Lower bounds from smaller clusters, for charges (−3, +6, −1, −2) of masses (10, 1, 1, 1) in a plane

Four point charges move in a continuous plane, with H = Σ pᵢ²/2mᵢ + Σᵢ<ⱼ qᵢqⱼ/rᵢⱼ and ħ = 1. Particles 1 to 4 have charges −3, +6, −1, −2 and masses 10, 1, 1, 1. E is the bottom of the spectrum, at zero total momentum. Labels such as 12 name groups of particles. Bound E by splitting H.

Bounds are rounded outwards (lower ones down, upper ones up). Gaps, and percentages of them, come from the printed numbers.

If H is split into pieces, E is at least the sum of their ground energies. An attraction −g/r with kinetic energy νk²/2, where the momentum k is conjugate to the separation, has the ground energy −2g²/ν. An isolated pair has ν = 1/mᵢ + 1/mⱼ:
attracting pairs | g | ν | energy alone
12 | 18 | 1.1 | −589.1
23 | 6 | 2 | −36
24 | 12 | 2 | −144

Drop the repulsions (13, 14, 34) and divide each particle's kinetic energy equally among its attractions. Rounded down, the pairs get ν₁₂ = 13/30; ν₂₃ = ν₂₄ = 4/3, so E ≥ −2[324/(13/30) + 36/(4/3) + 144/(4/3)] ≥ −1765.4. Better, particle 2 gives all to 12. Then ν₁₂ = 1.1; ν₂₃ = ν₂₄ = 1, and E ≥ −2[324/1.1 + 36/1 + 144/1] ≥ −949.1.

At zero total momentum p₁ can be eliminated, and any combination Σcₙpₙ with cⱼ − cᵢ = 1 (and c₁ = 0) is conjugate to the separation of i and j. A semidefinite program picks
k₁₂ = p₂ + 0.18p₃ + 0.29p₄, ν₁₂ = 1.051
k₂₃ = −0.07p₂ + 0.93p₃, ν₂₃ = 1.223
k₂₄ = −0.17p₂ + 0.04p₃ + 0.83p₄, ν₂₄ = 1.453
To three decimals, Σνk² is 1.099p₂² + 1.094p₃² + 1.089p₄² + 0.199p₂·p₃ + 0.2p₂·p₄ + 0.206p₃·p₄, and twice the kinetic energy is 1.1p₂² + 1.1p₃² + 1.1p₄² + 0.2p₂·p₃ + 0.2p₂·p₄ + 0.2p₃·p₄. Unrounded, the latter minus the former is positive semidefinite. So E ≥ −2[324/1.051 + 36/1.223 + 144/1.453] ≥ −873.7.

A triple can also keep part of a repulsion. Each takes a positive part of the kinetic form, which fixes its three ν (rounded here, with their shares of the isolated values; the rest of each is spent in triples that lack that pair). Its energy is at least inf (hφ)/φ for its Hamiltonian h and any φ > 0 (Barta). Here log φ is a polynomial of 255 terms in compactified distances, and Bernstein expansions verify the infimum. With optimized shares:
123: potential −1.62/r₁₂ − 3.6/r₂₃ + 3/r₁₃, with ν₁₂ = 0.09764 (8.9%), ν₂₃ = 0.67230 (34%), ν₁₃ = 0.39049 (35%). Its pair 12 alone would have −53.76, and the triple is above −56.84.
124: potential −16.38/r₁₂ − 10.68/r₂₄ + 6/r₁₄, with ν₁₂ = 1.001 (91%), ν₂₄ = 1.735 (87%), ν₁₄ = 0.880 (80%). Its pair 12 alone would have −536.1, and the triple is above −586.85.
234: potential −2.4/r₂₃ − 1.32/r₂₄ + 2/r₃₄, with ν₂₃ = 0.6984 (35%), ν₂₄ = 0.2304 (12%), ν₃₄ = 0.6398 (32%). Its pair 23 alone would have −16.49, and the triple is above −17.08.
So E ≥ −56.84 − 586.85 − 17.08 ≥ −660.8.

From above, 200 correlated Gaussians give E ≤ −654.1, in ball arithmetic. Relative to that energy:
pieces | E ≥ | gap | seconds
pairs, equal shares | −1765.4 | 170% | –
pairs, tuned shares | −949.1 | 45% | –
pairs, mixed momenta | −873.7 | 34% | 0.03
triples | −660.8 | 1.0% | 80
Thus −660.8 ≤ E ≤ −654.1, from the row for triples. Triples close 97% of the gap that pairs leave.

The rest is uncertified. The triples' own trial energies add up to −656.6, so up to about 63% of their gap comes from bounding them, and the rest from the splitting. With the repulsions dropped, the best triples would give about −853. In the Gaussian state the repulsion is 16.1 (13), 102 (14) and 9.00 (34), or 58% of the pairs' gap of 219.6. Each triple's mean in that state exceeds its bound. The last column is the loss, relative to |E|, of the best splitting without that triple and its copies.
triple | mean | excess, over all copies | loss without it
123 | −55.20 | 1.64 | 5.4%
124 | −583.38 | 3.47 | 24%
234 | −15.53 | 1.55 | 1.8%

The relaxations' optimal ⟨1/r⟩, beside the Gaussian state's:
pairs | coupling | pairs' optimum | triples' optimum | Gaussians
12 | −18 | 68.5 | 65 | 65.3
13 | +3 | dropped | 6.7 | 5.37
14 | +6 | dropped | 17 | 17.0
23 | −6 | 19.6 | 7.5 | 5.48
24 | −12 | 33.0 | 19 | 18.9
34 | +2 | dropped | 4.6 | 4.50